Bazley against Temple for masses 1/2, 1 and 200 and charges −2, −1 and 6

In the 3D continuum (ħ = 1), three particles with masses 1/2, 1 and 200 and charges −2, −1 and 6 have
H = p₁² + p₂²/2 + p₃²/400 + 2/r₁₂ − 12/r₁₃ − 6/r₂₃.
E is the bottom of the spectrum at zero total momentum.

Final and intermediate bounds are rounded outwards (lower ones down, upper ones up). Gaps come from the printed bounds.

1. Bazley's projection. Dropping p₃²/400 leaves the masses 1/2 and 1 around a fixed centre. Without 2/r₁₂ the ground state is exp(−6r₁₃ − 6r₂₃), at −36 − 18 = −54, and the next level is 27/2 higher. That alone gives E ≥ −54. The bare ground state has ⟨r₁₂⟩ = 35/(16·6) = 35/96, so by Cauchy–Schwarz 2/r₁₂ is at least 2/(35/96) times its projector. That lifts this one state and leaves the next level where it is.
E ≥ −54 + min(2/(35/96), 27/2) = −1698/35 ≥ −48.515. It also shows that H's second level is at least −40.5.

2. Unscreened exponents. For ψ = exp(−5.99r₁₃ − 5.97r₂₃),
Hψ/ψ = −53.8793525 + 0.00995/r₁₃ − 0.00015/r₂₃ + 2/r₁₂ − 0.1788015·cos θ, with θ the angle at 3.
1/r₁₃ has mean and standard deviation 5.99, and 1/r₂₃ has 5.97; cos θ has mean 0 and variance 1/3. These are independent. Particle 2's cloud has the potential 1/r − (5.97 + 1/r)e^(−11.94r), and ⟨1/r₁₂²⟩ = ∫k dk/((1 + k²/143.5204)(1 + k²/142.5636))².
⟨1/r₁₂⟩ = 5.99·5.97·(5.99² + 3·5.99·5.97 + 5.97²)/11.96³ ≈ 3.737487
⟨1/r₁₂²⟩ = 2·35.7603²·71.521/0.2392² − 8·35.7603⁴·ln(5.99/5.97)/0.2392³ ≈ 23.84012, so Var(1/r₁₂) ≈ 9.8713
⟨1/(r₁₂r₁₃)⟩ = 5.99²·5.97·17.93/11.96² ≈ 26.85010, so their covariance is about 4.4626
⟨1/(r₁₂r₂₃)⟩ = 5.97²·5.99·17.95/11.96² ≈ 26.79030, so their covariance is about 4.4775
⟨cos θ/r₁₂⟩ = 35.7603²/11.96³ ≈ 0.74750
H's mean is −53.8793525 + 0.00995·5.99 − 0.00015·5.97 + 2·3.737487, between −46.346 and −46.345, so E ≤ −46.345. Its variance, about (0.00995·5.99)² + (0.00015·5.97)² + 0.1788015²/3 + 4·9.8713 + 0.0398·4.4626 − 0.0006·4.4775 − 0.715206·0.74750, is at most 39.14.
Temple's inequality, mean − variance/(second level − mean), gives E ≥ −46.346 − 39.14/(46.345 − 40.5) ≥ −53.043.

3. Screened exponents. For ψ = exp(−5.7r₁₃ − 5.3r₂₃),
Hψ/ψ = −46.68645 − 0.5715/r₁₃ − 0.6735/r₂₃ + 2/r₁₂ − 0.15105·cos θ.
1/r₁₃ has mean and standard deviation 5.7, and 1/r₂₃ has 5.3.
⟨1/r₁₂⟩ = 5.7·5.3·(5.7² + 3·5.7·5.3 + 5.3²)/11³ ≈ 3.432047
⟨1/r₁₂²⟩ = 2·30.21²·60.58/4.4² − 8·30.21⁴·ln(5.7/5.3)/4.4³ ≈ 20.10805, so Var(1/r₁₂) ≈ 8.3291
⟨1/(r₁₂r₁₃)⟩ = 5.7²·5.3·16.3/11² ≈ 23.19679, so their covariance is about 3.6341
⟨1/(r₁₂r₂₃)⟩ = 5.3²·5.7·16.7/11² ≈ 22.09824, so their covariance is about 3.9084
⟨cos θ/r₁₂⟩ = 30.21²/11³ ≈ 0.68568
H's mean is −46.68645 − 0.5715·5.7 − 0.6735·5.3 + 2·3.432047, between −46.650 and −46.649, so E ≤ −46.649. Its variance, about (0.5715·5.7)² + (0.6735·5.3)² + 0.15105²/3 + 4·8.3291 − 2.286·3.6341 − 2.694·3.9084 − 0.6042·0.68568, is at most 37.43.
Temple's inequality gives E ≥ −46.650 − 37.43/(46.649 − 40.5) ≥ −52.738.

4. Retuned exponents, aimed at Temple's bound. For ψ = exp(−5.85r₁₃ − 5.6r₂₃),
Hψ/ψ = −50.06645625 − 0.27075/r₁₃ − 0.372/r₂₃ + 2/r₁₂ − 0.1638·cos θ.
1/r₁₃ has mean and standard deviation 5.85, and 1/r₂₃ has 5.6.
⟨1/r₁₂⟩ = 5.85·5.6·(5.85² + 3·5.85·5.6 + 5.6²)/11.45³ ≈ 3.576078
⟨1/r₁₂²⟩ = 2·32.76²·65.5825/2.8625² − 8·32.76⁴·ln(5.85/5.6)/2.8625³ ≈ 21.82751, so Var(1/r₁₂) ≈ 9.0392
⟨1/(r₁₂r₁₃)⟩ = 5.85²·5.6·17.05/11.45² ≈ 24.92374, so their covariance is about 4.0037
⟨1/(r₁₂r₂₃)⟩ = 5.6²·5.85·17.3/11.45² ≈ 24.20845, so their covariance is about 4.1824
⟨cos θ/r₁₂⟩ = 32.76²/11.45³ ≈ 0.71494
H's mean is −50.06645625 − 0.27075·5.85 − 0.372·5.6 + 2·3.576078, between −46.582 and −46.581, so E ≤ −46.581. Its variance, about (0.27075·5.85)² + (0.372·5.6)² + 0.1638²/3 + 4·9.0392 − 1.083·4.0037 − 1.488·4.1824 − 0.6552·0.71494, is at most 31.99.
Temple's inequality gives E ≥ −46.582 − 31.99/(46.581 − 40.5) ≥ −51.843.

Result: −48.515 ≤ E ≤ −46.649. Relative to the trial state's total binding, 46.649, the gaps are 15.8% (no repulsion), 4.0% (Bazley), 13.7% (Temple, unscreened exponents), 13.1% (Temple, screened exponents) and 11.1% (Temple, retuned exponents). A large basis gives −46.806 (uncertified), 1.709 above the lower bound and 0.157 below the upper. By Eckart's inequality, the ground state's weight in exp(−5.7r₁₃ − 5.3r₂₃) is at least (46.649 − 40.5)/(48.515 − 40.5) ≥ 0.76.

Second case. Three particles with masses 1/2, 1 and 200 and charges −3/2, −1 and 6 have
H = p₁² + p₂²/2 + p₃²/400 + 3/(2r₁₂) − 9/r₁₃ − 6/r₂₃.

1. Bazley's projection. Dropping p₃²/400 leaves the masses 1/2 and 1 around a fixed centre. Without 3/(2r₁₂) the ground state is exp(−9r₁₃/2 − 6r₂₃), at −81/4 − 18 = −153/4, and the next level is 27/2 higher. That alone gives E ≥ −38.25. The bare ground state has ⟨r₁₂⟩ = 3/9 + 3/12 − (3·(9/2)² + 7·(9/2)·6 + 3·6²)/(2·(21/2)³) ≤ 0.4289, so by Cauchy–Schwarz 3/(2r₁₂) is at least (3/2)/0.4289 times its projector.
E ≥ −153/4 + min((3/2)/0.4289, 27/2) ≥ −34.753. It also shows that H's second level is at least −24.75.

2. Unscreened exponents. For ψ = exp(−4.49r₁₃ − 5.97r₂₃),
Hψ/ψ = −38.1200525 + 0.00245/r₁₃ − 0.00015/r₂₃ + 3/(2r₁₂) − 0.1340265·cos θ, with θ the angle at 3.
1/r₁₃ has mean and standard deviation 4.49, and 1/r₂₃ has 5.97; cos θ has mean 0 and variance 1/3. These are independent. Particle 2's cloud has the potential 1/r − (5.97 + 1/r)e^(−11.94r), and ⟨1/r₁₂²⟩ = ∫k dk/((1 + k²/80.6404)(1 + k²/142.5636))².
⟨1/r₁₂⟩ = 4.49·5.97·(4.49² + 3·4.49·5.97 + 5.97²)/10.46³ ≈ 3.19048
⟨1/r₁₂²⟩ = 2·26.8053²·55.801/15.4808² − 8·26.8053⁴·ln(5.97/4.49)/15.4808³ ≈ 17.4421, so Var(1/r₁₂) ≈ 7.2629
⟨1/(r₁₂r₁₃)⟩ = 4.49²·5.97·16.43/10.46² ≈ 18.0735, so their covariance is about 3.7482
⟨1/(r₁₂r₂₃)⟩ = 5.97²·4.49·14.95/10.46² ≈ 21.8662, so their covariance is about 2.8190
⟨cos θ/r₁₂⟩ = 26.8053²/10.46³ ≈ 0.62784
H's mean is −38.1200525 + 0.00245·4.49 − 0.00015·5.97 + (3/2)·3.19048, between −33.325 and −33.324, so E ≤ −33.324. Its variance, about (0.00245·4.49)² + (0.00015·5.97)² + 0.1340265²/3 + (9/4)·7.2629 + 0.00735·3.7482 − 0.00045·2.8190 − 0.4020795·0.62784, is at most 16.13.
Temple's inequality, mean − variance/(second level − mean), gives E ≥ −33.325 − 16.13/(33.324 − 24.75) ≥ −35.207.

3. Screened exponents. For ψ = exp(−4.2r₁₃ − 5.7r₂₃),
Hψ/ψ = −34.010325 − 0.579/r₁₃ − 0.2715/r₂₃ + 3/(2r₁₂) − 0.1197·cos θ.
1/r₁₃ has mean and standard deviation 4.2, and 1/r₂₃ has 5.7.
⟨1/r₁₂⟩ = 4.2·5.7·(4.2² + 3·4.2·5.7 + 5.7²)/9.9³ ≈ 3.00885
⟨1/r₁₂²⟩ = 2·23.94²·50.13/14.85² − 8·23.94⁴·ln(5.7/4.2)/14.85³ ≈ 15.5218, so Var(1/r₁₂) ≈ 6.4686
⟨1/(r₁₂r₁₃)⟩ = 4.2²·5.7·15.6/9.9² ≈ 16.0040, so their covariance is about 3.3668
⟨1/(r₁₂r₂₃)⟩ = 5.7²·4.2·14.1/9.9² ≈ 19.6312, so their covariance is about 2.4808
⟨cos θ/r₁₂⟩ = 23.94²/9.9³ ≈ 0.59067
H's mean is −34.010325 − 0.579·4.2 − 0.2715·5.7 + (3/2)·3.00885, between −33.477 and −33.476, so E ≤ −33.476. Its variance, about (0.579·4.2)² + (0.2715·5.7)² + 0.1197²/3 + (9/4)·6.4686 − 1.737·3.3668 − 0.8145·2.4808 − 0.3591·0.59067, is at most 14.79.
Temple's inequality gives E ≥ −33.477 − 14.79/(33.476 − 24.75) ≥ −35.172.

4. Retuned exponents, aimed at Temple's bound. For ψ = exp(−4.34r₁₃ − 5.9r₂₃),
Hψ/ψ = −36.374714 − 0.2983/r₁₃ − 0.0705/r₂₃ + 3/(2r₁₂) − 0.12803·cos θ.
1/r₁₃ has mean and standard deviation 4.34, and 1/r₂₃ has 5.9.
⟨1/r₁₂⟩ = 4.34·5.9·(4.34² + 3·4.34·5.9 + 5.9²)/10.24³ ≈ 3.11122
⟨1/r₁₂²⟩ = 2·25.606²·53.6456/15.9744² − 8·25.606⁴·ln(5.9/4.34)/15.9744³ ≈ 16.5968, so Var(1/r₁₂) ≈ 6.9171
⟨1/(r₁₂r₁₃)⟩ = 4.34²·5.9·16.14/10.24² ≈ 17.1055, so their covariance is about 3.6028
⟨1/(r₁₂r₂₃)⟩ = 5.9²·4.34·14.58/10.24² ≈ 21.0064, so their covariance is about 2.6502
⟨cos θ/r₁₂⟩ = 25.606²/10.24³ ≈ 0.61064
H's mean is −36.374714 − 0.2983·4.34 − 0.0705·5.9 + (3/2)·3.11122, between −33.419 and −33.418, so E ≤ −33.418. Its variance, about (0.2983·4.34)² + (0.0705·5.9)² + 0.12803²/3 + (9/4)·6.9171 − 0.8949·3.6028 − 0.2115·2.6502 − 0.38409·0.61064, is at most 13.40.
Temple's inequality gives E ≥ −33.419 − 13.40/(33.418 − 24.75) ≥ −34.965.

Result: −34.753 ≤ E ≤ −33.476. Relative to the trial state's total binding, 33.476, the gaps are 14.3% (no repulsion), 3.8% (Bazley), 5.2% (Temple, unscreened exponents), 5.1% (Temple, screened exponents) and 4.4% (Temple, retuned exponents). A large basis gives −33.560 (uncertified). By Eckart's inequality, the ground state's weight in exp(−4.2r₁₃ − 5.7r₂₃) is at least (33.476 − 24.75)/(34.753 − 24.75) ≥ 0.87.